Random springs in a harmonic triangular lattice: the zero-point energy

Atoms of mass 1 on an infinite triangular lattice move in two dimensions. A spring along the unit vector d costs ½K(d·(x_i − x_j))², with K = 1 to first neighbours (3 springs per atom). Independently, with probability 1/5, each spring has its stiffness multiplied by 1/4.
Bound the quantum ground-state energy per atom, e, with ħ = 1.

Bounds and ranges, including those in percent, are rounded outwards (lower ends down, upper ends up). Gaps and other percentages come from the printed bounds.

Let ξ = 1 or 1/4 be the factor on a spring's stiffness, so that ξ_k = ⟨ξᵏ⟩ = 0.85, 13/16, 0.803125, 205/256, 4097/5120. With D the force-constant matrix in mass-weighted coordinates, e = ½ tr √D per atom. This is 1.63977 to 1.63998 if every ξ = 1, and 0.81988 to 0.81999 if every ξ = 1/4. It is jointly concave in the ξ's and, as a trace norm, jointly convex in their square roots. By Jensen's inequality, the uniform crystal with ξ = 0.85 gives e ≤ 1.5120, and that with ξ = 0.81 = ⟨√ξ⟩² gives e ≥ 1.4757. The latter is also the energy of two pure domains, up to rounding.

At most μ₀ = 2 modes per atom can have ω > 0. The moments μ_k = tr Dᵏ per atom are sums over closed walks on the springs. Staying on one has the weight K(1/m_i + 1/m_j), and stepping to another at the same atom ±K/m times the cosine of their angle. Using one spring j times brings a factor ξ_j:
μ₁ = 6ξ₁ = 5.1
μ₂ = 12ξ₂ + 12ξ₁² = 18.42
μ₃ = 24ξ₃ + 72ξ₁ξ₂ + (27/2)ξ₁³ = 77.2906875
μ₄ = 48ξ₄ + 192ξ₁ξ₃ + (207/2)ξ₂² + 189ξ₁²ξ₂ + 3ξ₁⁴ ≈ 350.3486
μ₅ = 96ξ₅ + 480ξ₁ξ₄ + 555ξ₂ξ₃ + 675ξ₁²ξ₃ + (5715/8)ξ₁ξ₂² + (885/4)ξ₁³ξ₂ − (135/8)ξ₁⁵ ≈ 1661.141

Now 2e sums ω over the modes, and μ_k sums ω²ᵏ. By Hölder's inequality, e ≤ ½√(μ₀μ₁) ≤ 1.5969 and e ≥ ½√(μ₁³/μ₂) ≥ 1.3417. Polynomials that are nonnegative for ω ≥ 0 and have no odd power beyond ω, summed over the modes, do better:
(ω − 1)²(ω − 2)²(ω² + 6ω + 11) = ω⁶ − 12ω⁴ + 75ω² − 108ω + 44 ≥ 0, so 216e ≤ 44μ₀ + 75μ₁ − 12μ₂ + μ₃, or e ≤ 1.5128.
ω(ω − 1.5)²(ω − 2)²(244ω³ + 1708ω² + 4309ω + 4116) = 244ω⁸ − 3194ω⁶ + 16155.25ω⁴ − 47655ω² + 37044ω ≥ 0, so 74088e ≥ 47655μ₁ − 16155.25μ₂ + 3194μ₃ − 244μ₄, or e ≥ 1.4420.

Such polynomials with n double roots need the moments up to μ_2n, and the best roots are Gauss nodes. The moments are exact, from an expansion in the fluctuations of ξ with the listed number of terms.
n | μ_2n/μ_(2n−1) | terms | e ≥ | e ≤ | gap/upper bound | seconds from n − 1 to n
2 | 4.53 | 651 | 1.452 | 1.511 | 3.9% | 0.006
3 | 4.88 | 7365 | 1.4762 | 1.4992 | 1.5% | 0.03
4 | 5.06 | 77260 | 1.4847 | 1.4959 | 0.75% | 0.3
5 | 5.17 | 781032 | 1.4883 | 1.4946 | 0.42% | 4
In all, 1.4883 ≤ e ≤ 1.4946.

The random mixture lies 0.8% to 1.3% above two pure domains. At other probabilities, with n = 4 or the domains for the lower bound:
probability | μ₁ | μ₂ | e ≥ | e ≤ | excess over domains
0.1 | 5.55 | 21.1425 | 1.5602 | 1.5702 | 0.1% to 0.8%
0.25 | 4.875 | 17.109375 | 1.4461 | 1.4579 | 0.7% to 1.7%
0.5 | 3.75 | 11.0625 | 1.2450 | 1.2594 | 1.2% to 2.5%
0.75 | 2.625 | 5.859375 | 1.0321 | 1.0474 | 0.6% to 2.3%
0.9 | 1.95 | 3.1425 | 0.9018 (domains) | 0.9142 | at most 1.4%